Bounds on the torsion barrier of H₂AlCH₂

H₂AlCH₂ has the twofold axis z pointing from Al to C, and its two ends twisted by τ from the planar (yz) form. The geometries, and the symmetries whose lowest states are wanted, are (each labelled in its own group):
τ | Al–H | Al–C | C–H′ | ∠HAlC | ∠H′CAl | state | configuration
0° | 1.59 Å | 1.93 Å | 1.10 Å | 119° | 124° | ²B₁ in C₂v | 6a₁² 2b₂² 7a₁² 3b₂² 2b₁¹
45° | 1.59 Å | 1.93 Å | 1.10 Å | 120° | 124° | ²B in C₂ | 6a² 3b² 7a² 4b² 5b¹
90° | 1.59 Å | 1.93 Å | 1.10 Å | 121° | 125° | ²B₂ in C₂v | 6a₁² 2b₁² 7a₁² 2b₂² 3b₂¹

At each geometry Ĥ is the Coulomb Hamiltonian of 9 electrons (14 more are frozen) in 9 orbitals: the highest occupied orbitals of restricted Hartree–Fock in cc-pVDZ, and the virtual combinations that complete the STO-3G space by largest overlap, less the highest 2. Its rounded integrals define a finite-basis problem, not the continuum one. Bound the energy differences, in mEh, from k Lanczos steps on each Hartree–Fock (HF) determinant. Bounds are rounded outwards. Widths are taken from the printed bounds; other table entries, intermediate steps and diagnostics use unrounded values.

As exceptions, Ritz differences, bounds on differences and percentages based on them come from bounds that are already rounded. The percentage after “at least” is rounded down.

Count each spectrum from its own HF energy (−282.055 Eh at 0°), so that the first Lanczos element is a₁ = 0. Later diagonal elements are a_k, and off-diagonal ones b_k. β is the second level rounded down, proved by an untimed Cholesky factorization of the whole matrix with its lowest state lifted. Percentages are the largest uncertified weights of excitations.
τ | HF energy | states | second level | β | largest part of b₁² | b₁ | a₂ | b₂
0° | 0 | 2168 | 90% 2b₁ → 3b₁ | 286 | 13% 6a₁ 3b₂ → 8a₁ 4b₂ | 183.95 | 1268.14 | 370.74
45° | 3.22788 | 4420 | 57% 4b → 5b | 193 | 14% 6a 4b → 8a 7b | 184.99 | 1260.87 | 366.51
90° | 6.78134 | 2252 | 77% 2b₂ → 3b₂ | 250 | 16% 6a₁ 2b₂ → 8a₁ 4b₂ | 189.50 | 1245.28 | 360.09

The lowest Ritz value U is an upper bound, and Temple's U − σ²/(β − U) a lower one. Lehmann's, the best from the same moments, is the lowest level after adding the diagonal element that makes β an eigenvalue. Take k = 2. At 0°, U = 1268.14/2 − √(1268.14²/4 + 183.95²) ≈ −26.14, with the residual σ = 370.74×26.14/√(183.95² + 26.14²) = 52.16, so Temple gives −26.14 − 52.16²/312.14 ≈ −34.9. Lehmann's extra element is 286 + 370.74²/(1268.14 − 286 + 183.95²/286) = 410.9, which gives −34.1. At 90°, U = 1245.28/2 − √(1245.28²/4 + 189.50²) ≈ −28.20, with the residual σ = 360.09×28.20/√(189.50² + 28.20²) = 53.00, so Temple gives −28.20 − 53.00²/278.20 ≈ −38.3. Lehmann's extra element is 250 + 360.09²/(1245.28 − 250 + 189.50²/250) = 363.8, which gives −37.5.

To enclose the difference between 90° and 0° (uncertified, 4.654), start from that of the HF energies, add a bound on the first one's correlation energy, and subtract the opposite bound on the second's. The correlation energies shown use Lehmann's bound:
k | ms | correlation, 0° | correlation, 90° | Ritz difference (no bound) | Temple | Lehmann | width/difference
1 | 9 | [−118.4, 0] | [−143.7, 0] | 6.8 | [−137.0, 125.2] | [−137.0, 125.2] | 56
2 | 18 | [−34.1, −26.1] | [−37.5, −28.1] | 4.8 | [−5.5, 13.6] | [−4.7, 12.8] | 3.8
3 | 27 | [−29.0, −27.6] | [−31.3, −29.7] | 4.68 | [2.6, 6.5] | [3.0, 6.1] | 0.67
4 | 37 | [−28.34, −27.93] | [−30.52, −30.06] | 4.65 | [3.92, 5.32] | [4.19, 5.07] | 0.19
6 | 54 | [−28.135, −28.075] | [−30.268, −30.196] | 4.66 | [4.503, 4.788] | [4.588, 4.721] | 0.029
8 | 72 | [−28.106, −28.096] | [−30.234, −30.220] | 4.66 | [4.624, 4.680] | [4.643, 4.668] | 0.0054
10 | 89 | [−28.103, −28.101] | [−30.230, −30.226] | 4.66 | [4.643, 4.663] | [4.652, 4.659] | 0.0015

Against the uncertified −28.102 and −30.229, the printed upper bounds at k = 4 are off by 0.172 and 0.169, which cancel to 0.003 in their difference. In the enclosure they add, along with Lehmann's 0.238 and 0.291, to 0.87 before its own rounding. The first row to prove that 90° lies above 0° is k = 3. Correlation within this space lowers the difference by at least 31%.

τ | largest weights (uncertified) | correlation, k = 10 | above 0° | kJ/mol | CCSD(T), kJ/mol
0° | 98% ROHF | [−28.103, −28.101] | 0 | 0 | 0
45° | 97% ROHF | [−28.578, −28.572] | [2.750, 2.759] | [7.22, 7.25] | 8.3
90° | 97% ROHF | [−30.230, −30.226] | [4.652, 4.659] | [12.21, 12.24] | 18

No other symmetry of the same spin in this space falls below these bounds. So in this model any path from 0° through the 90° geometry climbs at least 12.21 kJ/mol; other paths are not bounded. The last column, uncertified, correlates the valence electrons in all of cc-pVDZ. It puts 90° 47% above the middle of its interval, an effect of the small space that the bounds do not cover.